Second-order bounds on the occupation of π₆ in cytosine

Cytosine, C₄H₅N₃O, is the planar ring NH–C(O)–N–C(NH₂)–CH–CH, numbered 1 to 6 in that order, with O7 on C2 and N8 on C4. The ring atoms lie on a circle in the yz plane, with z pointing from its centre to N1 and numbers increasing from +z towards +y, and outside bonds are radial (120° angles within substituents). It has N1–C2 = 1.41, C2–N3 = 1.39, N3–C4 = 1.32, C4–C5 = 1.44, C5–C6 = 1.36, C6–N1 = 1.36, C2–O7 = 1.22, C4–N8 = 1.35, N–H = 1.01 and C–H = 1.09 Å. Ĥ is the Coulomb Hamiltonian of 10 π electrons (48 more are frozen) in 8 orbitals: π₁² π₂² π₃² π₄² π₅² of Hartree–Fock (RHF) in cc-pVDZ, and the 3 virtual π combinations closest to the STO-3G space. Its rounded integrals define a finite-basis problem, not the continuum one. Energies are in Eh, with totals counted from E(RHF) = −392.645 Eh. The Fock levels are π₁ −0.616 (28% on N1), π₂ −0.534 (43% on N8), π₃ −0.479 (36% on O7), π₄ −0.377 (41% on N8), π₅ −0.331 (30% on C5), π₆ 0.193 (37% on C6), π₇ 0.269 (38% on C2) and π₈ 0.427 (23% on C4). Percentages are uncertified weights of orbitals on atoms and, below, of vectors in excitations i → a of the RHF determinant (only the largest are listed).

ψ is the lowest of 1176 ¹A′ states (in Cs), and A is the occupation of π₆, the number of electrons in that orbital. Operators are projected on these states. Enclose ⟨A⟩ in ψ with a width quadratic in the error of the trial states φ: configuration interaction truncated by excitation rank. A sharp floor under the second level may be used. Bounds are rounded outwards. Widths are taken from the printed bounds; other table entries, intermediate steps and diagnostics use unrounded values.

As exceptions, shares of the width and ratios quoted in the text come from the printed numbers. The bound s on the sine of φ's angle to ψ is rounded up.

The one-electron matrix of A has the rounded eigenvalues 0 (×7), 1. Filling the unrounded ones from either end with 5 pairs gives A₋ = 0 ≤ A ≤ A₊ = 2. The second ¹A′ level (74% π₅ → π₆), rounded down, is β = 0.205. A verified Cholesky factorization of Ĥ − β plus a rank-one term proves that only ψ lies below it (this step needs the whole matrix, and is not timed below). Let E and a be the means in φ, r = (Ĥ − E)φ, σ = ‖r‖ and f = (A − a)φ. By Temple and Eckart, the sine of φ's angle to ψ is at most s = σ/√(σ² + (β − E)²).

For x ⊥ φ, subtracting [Ĥ, |x⟩⟨φ| − |φ⟩⟨x|] from A leaves ⟨A⟩ unchanged since ψ is an eigenstate (the hypervirial theorem). In φ, the mean becomes a′ = a − 2⟨r, x⟩ and the spread ρ = ‖f − Kx‖, where K is Ĥ − E projected off φ. Splitting ψ along and across φ then puts ⟨A⟩ between a′ ∓ 2sρ + s²(A∓ − a′ ∓ 2σ‖x‖), and solving Kx ≈ f removes the term linear in s.

CISDTQ has E = −0.0606 and σ = 0.01051, so s = 0.01051/√(0.01051² + 0.2656²) ≈ 0.0396. It has a = 0.05790, ‖f‖ = 0.2902 and ⟨r, f⟩ = 0. On f, K has mean 0.81380 and root mean square 0.86495, so the best multiple is x = (0.81380/0.86495²) f = 1.09 f, with ρ = 0.2902×√(1 − (0.81380/0.86495)²) ≈ 0.0983. With x minimizing ρ among m vectors f, Kf, …:
m | ms | ρ | ‖x‖ | a′ | 2sρ | lower | upper
0 | – | 0.290 | 0 | 0.05790 | 0.0229 | 0.034 | 0.084
1 | 26 | 0.0983 | 0.316 | 0.05790 | 0.00777 | 0.050 | 0.069
2 | 59 | 0.0581 | 0.384 | 0.05819 | 0.00460 | 0.053 | 0.066
4 | 94 | 0.0243 | 0.453 | 0.05803 | 0.00192 | 0.0559 | 0.0631
8 | 140 | 0.00331 | 0.485 | 0.05807 | 0.000261 | 0.0576 | 0.0614
16 | 180 | 4.52×10⁻⁵ | 0.486 | 0.05807 | 3.58×10⁻⁶ | 0.0579 | 0.0612

At m = 16 the bounds are 0.05807 − 3.58×10⁻⁶ − 0.00156×(0.058 + 0.010) and 0.05807 + 3.58×10⁻⁶ + 0.00156×(1.942 + 0.010). The two terms in ρ are then 0.22% of the width, against 92% at m = 0. The last x is 24% π₅ → π₆, 16% π₅² → π₆² and 8.3% π₄² → π₆², and its largest contributions to a′ − a are 1.8×10⁻⁵ (π₃² π₄² π₅² → π₆² π₇² π₈²), 9.7×10⁻⁶ (π₃² π₄ π₅² → π₆² π₇ π₈²) and 8.9×10⁻⁶ (π₃² π₄² π₅ → π₆ π₇² π₈²).

Diagonalization gives 0.0581, from which these errors are counted. Each row uses the first m within 15% of its best width, and the last column divides its width by 0.0581, the distance from RHF's 0 to the uncertified true 0.0581 (A₋ or A₊ marks a bound no better than that):
φ | dimension | σ | s | error of a | of the last a′ | width at m = 0 | m used | lower | upper | relative width
RHF | 1 | 0.238 | 0.759 | −0.058 | −0.058 | 1.2 | 0 | A₋ | 1.2 | 21
CISD | 136 | 0.0719 | 0.265 | −0.0095 | −0.0031 | 0.33 | 8 | 0.04 | 0.20 | 2.8
CISDT | 466 | 0.0636 | 0.235 | −0.0061 | −0.0018 | 0.29 | 8 | 0.04 | 0.17 | 2.2
CISDTQ | 901 | 0.0105 | 0.0396 | −0.00019 | −3.0×10⁻⁵ | 0.050 | 16 | 0.0579 | 0.0612 | 0.057
CISDTQ5 | 1126 | 0.00749 | 0.0282 | −8.4×10⁻⁵ | −1.3×10⁻⁵ | 0.035 | 16 | 0.0580 | 0.0597 | 0.029

For RHF the commutator gains less than 15%. From CISD to CISDTQ5, s falls 9.4-fold, the plain width 9.4-fold and the corrected one 94-fold. The largest changes of occupation from RHF are π₃ −0.035, π₅ −0.049, π₆ +0.058, π₇ +0.051 and π₈ +0.033 (uncertified).